Choosing N-representability conditions beyond P, Q and G: 12 electrons in 9 orbitals of the molecule CC1CC1CCl

The molecule C₅H₉Cl (SMILES CC1CC1CCl, with its heavy atoms numbered from the left). Bond lengths in Å: C3–C4 1.50; C5–Cl 1.79; C4–H13 1.08. We keep 12 electrons in 9 localized RHF/6-31G orbitals, and freeze the other 44. Filled in the mean field: 1 = s(Cl), 2 = σ(C5–Cl), 3 = σ(C3–C4), 4 = σ(C4–H13), 5 = p(Cl), 6 = p′(Cl). Empty: 7 = σ*(C5–Cl), 8 = σ*(C3–C4), 9 = σ*(C4–H13).

H = Σ h_pq E_pq + ½ Σ (pq|rs)(E_pq E_rs − δ_qr E_ps), where E_pq = a_p†a_q + b_p†b_q, and a and b annihilate up and down electrons. Our bounds are for this finite model, defined by these rounded integrals, with h_pq = h_qp, (pq|rs) = (qp|rs) = (rs|pq) and all others zero. Repulsion integrals under 12 were replaced by their mean field. All energies are in millihartree.
h11 = −4825, h22 = −4628, h33 = −3443, h44 = −3669, h55 = −4321, h66 = −4316, h77 = −3714, h88 = −2633, h99 = −2752, h12 = −311, h13 = 5, h14 = −2, h15 = 29, h17 = 101, h23 = 47, h24 = −14, h25 = 1, h26 = 1, h27 = 393, h28 = 75, h34 = −121, h35 = −9, h36 = −9, h37 = 68, h38 = 386, h39 = −44, h45 = 8, h46 = 3, h48 = 38, h49 = −212, h58 = −38, h78 = −27, h79 = −24, h89 = 27
(11|11) = 612, (11|22) = 415, (11|33) = 146, (11|44) = 169, (11|55) = 519, (11|66) = 519, (11|77) = 379, (11|88) = 150, (11|99) = 167, (22|22) = 587, (22|33) = 204, (22|44) = 223, (22|55) = 430, (22|66) = 430, (22|77) = 520, (22|88) = 207, (22|99) = 221, (33|33) = 643, (33|44) = 401, (33|55) = 157, (33|66) = 157, (33|77) = 226, (33|88) = 601, (33|99) = 405, (44|44) = 691, (44|55) = 184, (44|66) = 180, (44|77) = 233, (44|88) = 412, (44|99) = 644, (55|55) = 525, (55|66) = 467, (55|77) = 377, (55|88) = 161, (55|99) = 181, (66|66) = 526, (66|77) = 378, (66|88) = 161, (66|99) = 177, (77|77) = 530, (77|88) = 226, (77|99) = 233, (88|88) = 609, (88|99) = 420, (99|99) = 650
(12|12) = 36, (15|15) = 104, (16|16) = 104, (17|17) = 44, (25|25) = 30, (26|26) = 30, (27|27) = 134, (34|34) = 18, (38|38) = 150, (39|39) = 17, (48|48) = 23, (49|49) = 159, (56|56) = 29, (57|57) = 16, (67|67) = 16, (89|89) = 22
(11|12) = −16, (11|17) = 36, (11|27) = −117, (11|28) = −15, (11|37) = −16, (11|38) = −20, (11|58) = 13, (22|12) = 51, (22|17) = −59, (22|28) = −20, (22|37) = −24, (22|38) = −33, (22|48) = 12, (22|49) = 21, (33|17) = −16, (33|27) = 41, (33|28) = 17, (33|34) = 19, (33|37) = 37, (33|48) = −31, (33|49) = 92, (44|15) = −15, (44|17) = −16, (44|27) = 31, (44|34) = 18, (44|37) = 18, (44|38) = −104, (44|39) = 22, (44|78) = −16, (55|12) = 25, (55|27) = −95, (55|28) = −15, (55|37) = −15, (55|38) = −23, (55|58) = 12, (66|12) = 25, (66|27) = −95, (66|28) = −15, (66|37) = −15, (66|38) = −22, (77|12) = 23, (77|17) = −45, (77|23) = −13, (77|27) = 56, (77|28) = −16, (77|37) = −24, (77|38) = −36, (77|49) = 28, (88|17) = −16, (88|27) = 38, (88|28) = 17, (88|37) = 35, (88|48) = −23, (88|49) = 101, (99|15) = −14, (99|17) = −16, (99|27) = 33, (99|34) = 12, (99|37) = 18, (99|38) = −109, (99|39) = 16, (99|78) = −17
(12|17) = −37, (12|27) = −13, (15|25) = 27, (15|57) = −16, (16|26) = 27, (16|67) = −16, (17|27) = −14, (25|57) = −20, (26|67) = −20, (34|39) = 15, (34|48) = −18, (34|89) = −16, (38|49) = −42, (38|78) = 16, (39|48) = −14, (39|89) = −18, (48|89) = 19

How cheaply can we bound the energy E of the lowest singlet to within 0.05? The variational 2-RDM (two-electron reduced density matrix) lower bound, or bootstrap, is a semidefinite program. Its unknowns are the one- and two-body moments (expectation values), and it minimizes ⟨H⟩ under conditions that the true state meets. The moments that it finds, the minimizer, need not be those of any state. They can be taken real, and averaged over spin rotations. We start with the sum rules ⟨N⟩ = 12, ⟨E_pq N⟩ = 12⟨E_pq⟩ and ⟨S²⟩ = 0, and with ⟨O†O⟩ ≥ 0 for every O that removes two electrons (the P condition), adds two (Q) or moves one (G). At each step we try further conditions, going on to larger ones, up to a limit, if none gains much. We shortlist them by their results, and from that list keep the cheapest that meets the target, or else the cheapest that gains at least half as much as the best.

For orbital 1, say, α1 = a1†a1, β1 = b1†b1, α1′ = 1 − α1, n1 = E11, m1 = 2 − n1, S1 is its spin, and z1, s1 and d1 project on zero, single and double occupation. A configuration lists the number of electrons in each orbital. The upper bound comes from a trial state, here the lowest singlet eigenvector, at −29164.275. Its main configurations, with their weights rounded down, are 222222000 97.0%, 202222200 1.0%, 220222020 0.76%, 222022002 0.75%, 112222200 0.13%, 221122011 0.12%. Numbers are computed in floating point unless they are called proved. Proved bounds are rounded outwards. Unproved energies and gains can be off by 1 in their last digit, as we round them so that they add up. Working uses the printed numbers, an expectation value given without working uses the unrounded moments, and a 0 may be a small number rounded.

Step 1. P, Q and G give −29165.622, which leaves a gap of 1.347. We show a few of the moments, rounded, in units of 10⁻⁴. We mostly pick ones that differ a lot from the trial state's, or that a test below depends on.
moment | meaning | trial state | minimizer
d9 | σ*(C4–H13) doubly occupied | 78 | 84
z4 | σ(C4–H13) empty | 78 | 85
m3n7 | holes in σ(C3–C4) times electrons in σ*(C5–Cl) | 5 | 205
n7n8 | electrons in σ*(C5–Cl) times electrons in σ*(C3–C4) | 5 | 208
S3·S9 | spin correlation of σ(C3–C4) and σ*(C4–H13) | 3 | 5
E83² | a pair from σ(C3–C4) to σ*(C3–C4) | −1756 | −1823
E34E98 | electrons from σ(C4–H13) to σ(C3–C4) and from σ*(C3–C4) to σ*(C4–H13) | 110 | 127
Against the trial state, the minimizer changes the terms of H that move no electrons by +1.71. Among the others, it saves most on moving a pair from σ(C3–C4) to σ*(C3–C4) (−1.01), then a pair from σ(C4–H13) to σ*(C4–H13) (−0.96).
With K = n7 + n8 + n9 electrons excited, ⟨K(K − 1)⟩/⟨K⟩ would be 1 for double excitations alone. It is 1.03 in the trial state and 1.85 in the minimizer, whose excitations come in larger bunches.

Erdahl's T1 condition is ⟨O†O + OO†⟩ ≥ 0 for any sum O of products of three annihilators. The three-body terms cancel. T2 is like T1, but for products of a creator followed by two annihilators. The negative eigenvalues of the whole T1 matrix, over spin orbitals, add up to −369 in those units, with most weight on products of the orbitals 489 (10%), 479 (8%), 377 (8%) and 348 (7%). Those of T2 add up to −2174, led by 8†38 (4%), 7†27 (4%), 7†28 (4%) and 2†37 (3%).

To find the numbered tests, we scan thousands of simple inequalities at the minimizer, and pick a few that it breaks, favouring short ones with a large estimated gain.

(1) The spin of σ(C3–C4) can couple to σ*(C4–H13) only while that holds one electron, and S3·S9 is −¾ in a singlet and ¼ in a triplet. So S3·S9 ≤ ¼ s9.
⟨¼ s9 − S3·S9⟩ = ¼(8) − 5 = −3, which is impossible. The trial state gives 0.1.

(2) This tests the amplitude for moving two electrons from σ(C4–H13) and σ*(C3–C4) to σ(C3–C4) and σ*(C4–H13) with the T2 operators u = b4†a4a9, v = b4†a3a8 and w = b3†a4a8, writing (u,v) for ⟨u†v + vu†⟩.
(u,u) = ⟨α4β4′α9 + α4′β4α9′⟩ = ⟨½ m4 − z4 + ⅔ S4·S9⟩ = ½(177) − 85 + ⅔(−5) ≈ 0.2
(v,v) = ⟨α3β4′α8 + α3′β4α8′⟩ = ⟨½ m3 − ¼ m3m4 − ¼ m3n8 + ¼ m4n8 + ⅓ S3·S4 + ⅓ S3·S8 + ⅓ S4·S8⟩ = ½(179) − ¼(43) − ¼(350) + ¼(48) + ⅓(−5) + ⅓(−5) + ⅓(3) ≈ 0.9
(w,w) = ⟨β3′α4α8 + β3α4′α8′⟩ = ⟨½ m4 − ¼ m3m4 + ¼ m3n8 − ¼ m4n8 + ⅓ S3·S4 + ⅓ S3·S8 + ⅓ S4·S8⟩ = ½(177) − ¼(43) + ¼(350) − ¼(48) + ⅓(−5) + ⅓(−5) + ⅓(3) ≈ 151
(u,v) = ⟨a4†a9†a8a3⟩ = ⟨⅙ E43E98 − ⅙ E93E48⟩ = ⅙(7) − ⅙(5) ≈ 0.3
(u,w) = ⟨−a9†b3†b4a8⟩ = ⟨−⅓ E34E98 − ⅙ E94E38⟩ = −⅓(127) − ⅙(−104) = −25
(v,w) = ⟨−a4†b4†b3a3⟩ = ⟨−½ E43²⟩ = −½(45) = −22.5
For O = 4u + 2v + w, (O,O) = 16(0.2) + 4(0.9) + 151 + 16(0.3) + 8(−25) + 4(−22.5) ≈ −127, which is impossible. The trial state gives 22.8. Mixing in 127/149.8 ≈ 85% of the trial state would repair it, so alone it can close at most that much of the gap.

Braces limit O to some orbitals. Three sets in braces give the orbitals for each of O's three factors. Doublet or quartet limits O to that spin. We can ask that a few orbitals have a positive reduced density matrix, with only the electron numbers and spins that the other orbitals can complete. Its higher moments are new unknowns, shared with any other condition on those orbitals.
A condition's cost is its number of Lagrange multipliers: one for an equation or inequality, and r(r + 1)/2 for each spin block with r rows, which makes 10044 for P, Q and G. Its least eigenvalue is that of its matrix at the current minimizer, in the moments' units, with a row for each distinct product of operators. Its gain is the rise in the bound when we add it and solve again. A density matrix has a row for each allowed state. Higher moments are chosen to make the least eigenvalue as large as possible, even where kept conditions share them.
To search for good orbitals for a type of condition, we estimate the gains of many choices, solve with up to three of the most promising, and list the best. Other candidates may just take the orbitals of a numbered test. In all we solve with 11 conditions, and list 9.
condition | cost | least eigenvalue | gain
(1) alone | 1 | – | 0.018
(2) alone | 1 | – | 0.379
(2) with any coefficients | 6 | −6.4 | 0.390
(1) for every choice of orbitals | 72 | – | 0.026
T1 on {4,8}{8,9}{3,4,9} | 130 | −8.7 | 0.865
doublet T1 on {3,4}{3,8,9}{4,8,9} | 171 | −9.7 | 0.921
quartet T2 on {3,4,9}†{3,8,9}{4,8,9} | 171 | −9.3 | 0.841
quartet T1 on {2,3,4,5,8,9} | 210 | −5.0 | 0.092
density matrices of {3,4,9}, {3,8,9} and {4,8,9} | 315 | −0.56 | 0.760
We keep T1 on {4,8}{8,9}{3,4,9}, and the gap falls to 0.482.

Step 2.
moment | meaning | trial state | minimizer
m2m3 | holes in σ(C5–Cl) times holes in σ(C3–C4) | 4 | 159
m3n7 | holes in σ(C3–C4) times electrons in σ*(C5–Cl) | 5 | 189
n7n8 | electrons in σ*(C5–Cl) times electrons in σ*(C3–C4) | 5 | 187
E83² | a pair from σ(C3–C4) to σ*(C3–C4) | −1756 | −1786
E73n7 | an electron from σ(C3–C4) to σ*(C5–Cl), times electrons in σ*(C5–Cl) | −1 | 7
⟨K(K − 1)⟩/⟨K⟩ is 1.76, against 1.03 in the trial state.

The negative eigenvalues of T1 add up to −324, led by 378 (11%), 249 (9%), 348 (8%) and 377 (8%). Those of T2 add up to −1796, led by 7†27 (5%), 2†37 (4%), 8†38 (4%) and 9†38 (3%).

(3) This tests the amplitude for moving an electron from σ(C3–C4) to σ*(C5–Cl) with the T2 operators u = b7†a2a7, v = b3†a2a7 and w = b2†a1a7.
(u,u) = ⟨α2α7β7′ + α2′α7′β7⟩ = ⟨½ n7 − d7 + ⅔ S2·S7⟩ = 2
(v,v) = ⟨α2β3′α7 + α2′β3α7′⟩ = ⟨½ m2 − ¼ m2m3 − ¼ m2n7 + ¼ m3n7 + ⅓ S2·S3 + ⅓ S2·S7 + ⅓ S3·S7⟩ = 8
(w,w) = ⟨α1β2′α7 + α1′β2α7′⟩ = ⟨½ m1 − ¼ m1m2 − ¼ m1n7 + ¼ m2n7 + ⅓ S1·S2 + ⅓ S1·S7 + ⅓ S2·S7⟩ = 111
(u,v) = ⟨b7†b3α2′ − b7†b3α7⟩ = ⟨−½ E73n7 + ⅓ E73m2 − ⅙ E72E23⟩ = −6
(u,w) = ⟨−a1†b7†b2a2⟩ = ⟨−½ E12E72⟩ = 8
(v,w) = ⟨−a1†b3†b2a2⟩ = ⟨−½ E12E32⟩ = 0
For O = 11u + 6v − w, (O,O) = 121(2) + 36(8) + 111 + 132(−6) − 22(8) − 12(0) = −327, which is impossible. The trial state gives 63.

We solve with 13 conditions, and list 8.
condition | cost | least eigenvalue | gain
(3) with any coefficients | 6 | −2.4 | 0.012
T2 on {2,3,7}†{7}{1,2} | 99 | −3.6 | 0.020
doublet T2 on {8,9}†{3,4}{8,9} | 136 | −1.6 | 0.051
T1 on {8,9}{3,4,9}{3,4,7,9} | 396 | −10 | 0.174
quartet T2 on {3,4,7,8,9}†{3,8,9}{4,8,9} | 465 | −9.3 | 0.215
density matrices of all pairs | 540 | −0.34 | 0.008
quartet T1 on {1,3,4,5,7,8,9} | 630 | −4.7 | 0.054
T2 on {4,8,9}†{3,8}{4,8,9} | 681 | −2.2 | 0.097
We keep T1 on {8,9}{3,4,9}{3,4,7,9}, and the gap falls to 0.308.

Step 3.
moment | meaning | trial state | minimizer
m2m3 | holes in σ(C5–Cl) times holes in σ(C3–C4) | 4 | 126
m3n7 | holes in σ(C3–C4) times electrons in σ*(C5–Cl) | 5 | 151
n7n8 | electrons in σ*(C5–Cl) times electrons in σ*(C3–C4) | 5 | 151
E83² | a pair from σ(C3–C4) to σ*(C3–C4) | −1756 | −1772
E82m3 | an electron from σ(C5–Cl) to σ*(C3–C4), times holes in σ(C3–C4) | 0 | 8
⟨K(K − 1)⟩/⟨K⟩ is 1.61, against 1.03 in the trial state.

The negative eigenvalues of T1 add up to −144, led by 348 (11%), 378 (11%), 249 (11%) and 489 (8%). Those of T2 add up to −891, led by 7†27 (6%), 8†38 (5%), 2†27 (4%) and 3†38 (4%).

(4) This tests the amplitude for moving two electrons from σ(C4–H13) and σ*(C3–C4) to σ(C3–C4) and σ*(C4–H13) with the T2 operators u = b8†a3a8, v = b2†a3a8 and w = b9†a4a8.
(u,u) = ⟨α3α8β8′ + α3′α8′β8⟩ = ⟨½ n8 − d8 + ⅔ S3·S8⟩ = ½(176) − 81 + ⅔(−5) ≈ 3.7
(v,v) = ⟨β2′α3α8 + β2α3′α8′⟩ = ⟨½ m3 − ¼ m2m3 + ¼ m2n8 − ¼ m3n8 + ⅓ S2·S3 + ⅓ S2·S8 + ⅓ S3·S8⟩ = ½(174) − ¼(126) + ¼(130) − ¼(332) + ⅓(0) + ⅓(0) + ⅓(−5) ≈ 3.3
(w,w) = ⟨α4α8β9′ + α4′α8′β9⟩ = ⟨½ n8 − ¼ m4n8 + ¼ m4n9 − ¼ n8n9 + ⅓ S4·S8 + ⅓ S4·S9 + ⅓ S8·S9⟩ = ½(176) − ¼(29) + ¼(326) − ¼(25) + ⅓(3) + ⅓(−5) + ⅓(−7) = 153
(u,v) = ⟨b8†b2α3′ − b8†b2α8⟩ = ⟨−½ E82n8 + ⅓ E82m3 − ⅙ E83E32⟩ = −½(−2) + ⅓(8) − ⅙(0) ≈ 3.7
(u,w) = ⟨−a3†b9†b8a4⟩ = ⟨−⅓ E34E98 − ⅙ E94E38⟩ = −⅓(114) − ⅙(−103) ≈ −20.8
(v,w) = ⟨−a3†b9†b2a4⟩ = ⟨−⅙ E32E94 − ⅓ E92E34⟩ = −⅙(0) − ⅓(−5) ≈ 1.7
For O = 7u − 5v + w, (O,O) = 49(3.7) + 25(3.3) + 153 − 70(3.7) + 14(−20.8) − 10(1.7) ≈ −150, which is impossible. The trial state gives 70. So alone it can close at most 150/220 ≈ 68% of the gap.

We solve with 10 conditions, and list 7.
condition | cost | least eigenvalue | gain
(4) alone | 1 | – | 0.005
doublet T2 on {3,4}†{3,4}{8,9} | 136 | −0.40 | 0.011
quartet T2 on {3,4,5,7,8,9}†{4,9}{8,9} | 171 | −1.6 | 0.019
density matrices of {2,3,8}, {3,4,9} and {4,7,8} | 315 | −1.3 | 0.082
density matrices of all pairs | 540 | −0.11 | 0.001
T2 on {3,4,7,8}†{3,9}{4,8} | 664 | −1.5 | 0.028
T1 on {3,4,9}{3,4,8,9}{4,7,8,9} | 685 | −1.6 | 0.060
We keep the density matrices of {2,3,8}, {3,4,9} and {4,7,8}, and the gap falls to 0.226.

Step 4. The unit is now 10⁻⁵.
moment | meaning | trial state | minimizer
m2n8 | holes in σ(C5–Cl) times electrons in σ*(C3–C4) | 50 | 400
m3n7 | holes in σ(C3–C4) times electrons in σ*(C5–Cl) | 51 | 552
n7n8 | electrons in σ*(C5–Cl) times electrons in σ*(C3–C4) | 52 | 541
E83² | a pair from σ(C3–C4) to σ*(C3–C4) | −17556 | −17639
E93E84 | electrons from σ(C3–C4) to σ*(C4–H13) and from σ(C4–H13) to σ*(C3–C4) | 483 | 680
Against the trial state, the minimizer changes the terms of H that move no electrons by +0.700. Among the others, it saves most on moving two electrons from σ(C3–C4) and σ(C4–H13) to σ*(C3–C4) and σ*(C4–H13) (−0.124), then a pair from σ(C3–C4) to σ*(C3–C4) (−0.124), then a pair from σ(C5–Cl) to σ*(C5–Cl) (−0.108).
⟨K(K − 1)⟩/⟨K⟩ is 1.26, against 1.03 in the trial state.

The negative eigenvalues of T1 add up to −726, led by 489 (11%), 389 (10%), 349 (8%) and 348 (8%). Those of T2 add up to −4209, led by 7†27 (3%), 3†38 (3%), 4†38 (3%) and 8†49 (2%).

The Brillouin conditions are ⟨[H, E_pq]⟩ = 0, which holds in any eigenstate.
We solve with 17 conditions, and list 10.
condition | cost | least eigenvalue | gain
Brillouin conditions | 36 | – | 0.002
quartet T2 on {3,4,8}†{3,8,9}{4,8,9} | 171 | −3.1 | 0.013
density matrices of {3,4,8}, {3,5,8} and {3,6,8} | 315 | −0.31 | 0.021
doublet T1 on {3,7,9}{4,8,9}{3,4,8,9} | 561 | −9.2 | 0.033
T1 on {3,7,9}{4,8,9}{3,4,8,9} | 616 | −9.2 | 0.033
T2 on {2,3,4,7}†{3,4}{8,9} | 664 | −18 | 0.012
T1 on {3,4,7,8,9} | 875 | −10 | 0.047
density matrix of {3,4,8,9} | 902 | −0.18 | 0.062
T1 on {2,3,7}{4,8,9}{3,4,8,9} | 1023 | −16 | 0.038
T2 on {3,4,7,8,9}†{3,9}{3,4,8} | 1865 | −13 | 0.031
We keep doublet T1 on {3,7,9}{4,8,9}{3,4,8,9}, and the gap falls to 0.193.

Step 5.
moment | meaning | trial state | minimizer
m2n8 | holes in σ(C5–Cl) times electrons in σ*(C3–C4) | 50 | 391
m3n7 | holes in σ(C3–C4) times electrons in σ*(C5–Cl) | 51 | 538
n7n8 | electrons in σ*(C5–Cl) times electrons in σ*(C3–C4) | 52 | 535
E83² | a pair from σ(C3–C4) to σ*(C3–C4) | −17556 | −17628
E93E84 | electrons from σ(C3–C4) to σ*(C4–H13) and from σ(C4–H13) to σ*(C3–C4) | 483 | 721
⟨K(K − 1)⟩/⟨K⟩ is 1.25, against 1.03 in the trial state.

The negative eigenvalues of T1 add up to −523, led by 489 (12%), 389 (10%), 349 (9%) and 238 (7%). Those of T2 add up to −3487, led by 7†27 (3%), 3†38 (3%), 3†49 (3%) and 8†38 (2%).

We solve with 18 conditions, and list 12.
condition | cost | least eigenvalue | gain
Brillouin conditions | 36 | – | 0.001
density matrices of {1,4,5}, {3,4,5}, {3,6,8} and {3,6,9} | 420 | −0.46 | 0.001
quartet T2 on {3,4,7,8,9}†{3,8,9}{4,8,9} | 465 | −3.6 | 0.012
doublet T2 on {2,3,4,7}†{3,4}{8,9} | 528 | −17 | 0.007
density matrices of all pairs | 540 | −0.76 | 0.000
density matrix of {3,4,8,9} | 902 | −0.15 | 0.039
quartet T1 on {2,3,4,5,6,7,8,9} | 1596 | −15 | 0.011
density matrices of {1,2,7,8} and {3,4,8,9} | 1804 | −1.6 | 0.064
doublet T1 on {3,7,9}{7,8,9}{1,2,3,4,8} | 1830 | −16 | 0.017
T1 on {2,3,4,7,8,9} | 2695 | −25 | 0.045
doublet T2 on {2,3,4,6,8}†{3,8,9}{3,4,8,9} | 2850 | −28 | 0.018
quartet T2 on {1,2,3,4,5,9}†{2,4,5,8,9}{3,4,5,8,9} | 4095 | −20 | 0.016
We keep the density matrix of {3,4,8,9}, and the gap falls to 0.154.

Step 6.
moment | meaning | trial state | minimizer
m2n8 | holes in σ(C5–Cl) times electrons in σ*(C3–C4) | 50 | 361
m3n7 | holes in σ(C3–C4) times electrons in σ*(C5–Cl) | 51 | 505
n7n8 | electrons in σ*(C5–Cl) times electrons in σ*(C3–C4) | 52 | 502
E94² | a pair from σ(C4–H13) to σ*(C4–H13) | −17521 | −17565
E93E84 | electrons from σ(C3–C4) to σ*(C4–H13) and from σ(C4–H13) to σ*(C3–C4) | 483 | 689
⟨K(K − 1)⟩/⟨K⟩ is 1.21, against 1.03 in the trial state.

The negative eigenvalues of T1 add up to −463, led by 389 (12%), 348 (11%), 489 (9%) and 238 (7%). Those of T2 add up to −3135, led by 7†27 (3%), 3†38 (3%), 8†38 (2%) and 4†38 (2%).

We solve with 14 conditions, and list 11.
condition | cost | least eigenvalue | gain
doublet T2 on {1,2,3,4,5,8}†{5}{1,3,5,8} | 903 | −3.9 | 0.004
T2 on {2,3,4,5,7}†{3,4}{8,9} | 1030 | −15 | 0.004
density matrices of {1,2,7,8} and {1,3,5,8} | 1804 | −1.4 | 0.034
T1 on {2,3,4,6,7,8,9} | 6958 | −22 | 0.022
doublet T2 on {1,2,3,4,5,7}†{2,7}{1,2,3,5,7,8,9} | 10440 | −20 | 0.025
T1 on {3,4,7,8,9}{3,4,7,8,9}{1,2,4,5,6,7,8,9} | 11145 | −25 | 0.025
T2 on {1,2,3,4,8,9}†{3,4,8,9}{3,5,8,9} | 11421 | −28 | 0.014
T1 on {1,2,3,4,5,6,7,9} | 15792 | −8.1 | 0.011
quartet T2 on {1,2,3,4,6,7,8,9}†{1,3,4,5,6,8,9}{2,3,4,5,6,8,9} | 25200 | −25 | 0.024
all of T1 | 32490 | −25 | 0.033
T2 on {1,2,3,6,7,8,9}†{2,3,7,8}{1,2,3,4,6,7,9} | 66220 | −40 | 0.066
We keep the density matrices of {1,2,7,8} and {1,3,5,8}, and the gap falls to 0.120.

We stop here, as the program now has too many unknowns.

T2′ extends T2 by letting each of its two squares add its own single annihilators, on any of the same orbitals, to O.
These six additions cost 4108, and fall short of the target. Leaving out each addition in turn would lose 0.000, 0.002, 0.029, 0.010, 0.035 and 0.034. For comparison, P, Q and G would leave 0.175 with all of T1 at a cost of 32490, or 0.006 with all of T2′ at a cost of 332028.

For the conditions that we kept, the Lagrange multipliers write H as a constant plus terms with nonnegative expectation values (a sum-of-squares certificate, too long to print). Rounding them and the trial state, checking in exact arithmetic and rounding the result outwards proves −29164.397 ≤ E ≤ −29164.275.
Evaluating the certificate in the trial state shows where the remaining gap is, rounded so as to add up: 0.006 in P, 0.011 in Q, 0.062 in G, 0.001 in T1 on {8,9}{3,4,9}{3,4,7,9}, 0.018 in the density matrices of {2,3,8}, {3,4,9} and {4,7,8}, 0.010 in doublet T1 on {3,7,9}{4,8,9}{3,4,8,9}, 0.006 in the density matrix of {3,4,8,9} and 0.006 in the density matrices of {1,2,7,8} and {1,3,5,8}. The other condition has under 0.001.